Quantum free energy of a crystal with the zincblende structure at T = 1/4

An infinite crystal has lattice vectors (0, 2, 2), (2, 0, 2) and (2, 2, 0), with A of mass 1 at (0, 0, 0) and B of mass 4 at (1, 1, 1). Each pair along a unit vector n has energy ½κ(n·(u − u′))² in its displacements, with κ = 1 at distance √3 and κ = 1 at distance 2√2. With ħ and Boltzmann's constant 1, bound W, the excess of the quantum over the classical free energy per mode.

Bounds are rounded outwards (lower ones down, upper ones up), and the gaps between them come from the printed numbers.

W is the mean of g = T ln(sinh y/y), y = 2√x, over the eigenvalues x = ω² of D, the matrix of force constants with each row divided by the mass of its site. As a sum of T ln(1 + x/ν²) over Matsubara frequencies ν, g(x) has derivatives of alternating sign. Since (a − b)² ≤ 2a² + 2b² for each spring, x is at most twice the highest ω² of one atom with the rest clamped, so x ≤ 32/3.

Site A has four springs of 1 to mass 4 and twelve springs of 1 to mass 1, so its own block of D has eigenvalues 16/3, 16/3, 16/3 and it adds to tr D² 3×(16/3)² + 4×1/4 + 12×1 = 295/3.
Site B has twelve springs of 1 to mass 4 and four springs of 1 to mass 1, so its own block of D has eigenvalues 4/3, 4/3, 4/3 and it adds to tr D² 3×(4/3)² + 12×1/16 + 4×1/4 = 85/12.

For k = 0, 1, …, the moments mₖ = ⟨xᵏ⟩ begin 1, 10/3, 1265/72, 196075/1728, 33483599/41472, then about 6068.18. The means of (32/3 − x)xᵏ begin 22/3, 1295/72, 127765/1728, 16711601/41472, then about 2543.86. These means, and the rules and series below, use the unrounded moments.

A Gauss, Radau or Lobatto rule replaces the spectrum by a few weighted nodes with the same moments up to order K, fixing none, one or both ends of x's range as nodes. The others are the roots of a polynomial that is orthogonal under the weight which vanishes at those ends. The rule integrates a Hermite interpolant of g, whose remainder has one sign, so rules with a node at 0 give lower bounds and the others upper bounds.
K = 1: Lobatto gives (11/16) g(0) + (5/16) g(32/3), so W ≥ 0.309.
   Gauss gives g(10/3), so W ≤ 0.416.
K = 2: Radau gives (93/253) g(0) + (160/253) g(253/48), so W ≥ 0.375.
   Radau gives 0.8928 g(1295/528) + (465/4337) g(32/3) ≈ 0.2891 + 0.1062, so W ≤ 0.396.
K = 3: Lobatto gives 0.2773 g(0) + 0.66739 g(4.1108) + 0.05529 g(32/3) ≈ 0 + 0.32729 + 0.05477, so W ≥ 0.3820.
   Gauss, from the roots of 2232x² − 18975x + 24035, gives 0.6698 g(1.549) + 0.33024 g(6.9525) ≈ 0.1469 + 0.2409, so W ≤ 0.3878.
K = 4: Radau, from the roots of x² − 10.0318x + 18.8351, gives 0.1574 g(0) + 0.59882 g(2.5011) + 0.24375 g(7.5307) ≈ 0 + 0.19709 + 0.18846, so W ≥ 0.3855.
   Radau, from the roots of x² − 7.4307144x + 8.1424876, gives 0.60151 g(1.3360) + 0.376384 g(6.09473) + 0.0221027 g(32/3) ≈ 0.115897 + 0.249114 + 0.021893, so W ≤ 0.3870.

Gaps are relative to the last row's midpoint, W ≈ 0.386, and some odd K are skipped.
K | W ≥ | W ≤ | gap/W
5 | 0.38599 | 0.38645 | 0.12%
6 | 0.38628 | 0.38639 | 0.028%
7 | 0.386314 | 0.386351 | 0.0096%
8 | 0.386333 | 0.386345 | 0.0031%
10 | 0.3863389 | 0.3863402 | 0.00034%
12 | 0.38633948 | 0.38633962 | 3.6×10⁻⁵%
These rules and 12 exact moments took 0.8 s. The Wigner–Kirkwood series begins with about 0.55556 − 0.39043 + 0.64039 − 1.3670 ≈ −0.5615, with growing terms from the second on. Over a range of T, K = 8 gives:
T | W ≥ | W ≤
1 | 0.133341 | 0.133342
1/2 | 0.242257 | 0.242258
1/4 | 0.386333 | 0.386345
1/8 | 0.52904 | 0.52939
1/16 | 0.6414 | 0.6430

Doubling the mass of every A changes the moments to 1, 2, 377/72, 3107/192, 2305055/41472, …, and K = 12 then gives 0.26396290 ≤ W′ ≤ 0.26396291. The reduced isotopic partition-function ratio r per A has ln r = 6(W − W′)/T, so 2.9370376 ≤ ln r ≤ 2.9370413, where Bigeleisen and Mayer's first-order formula gives 5.33.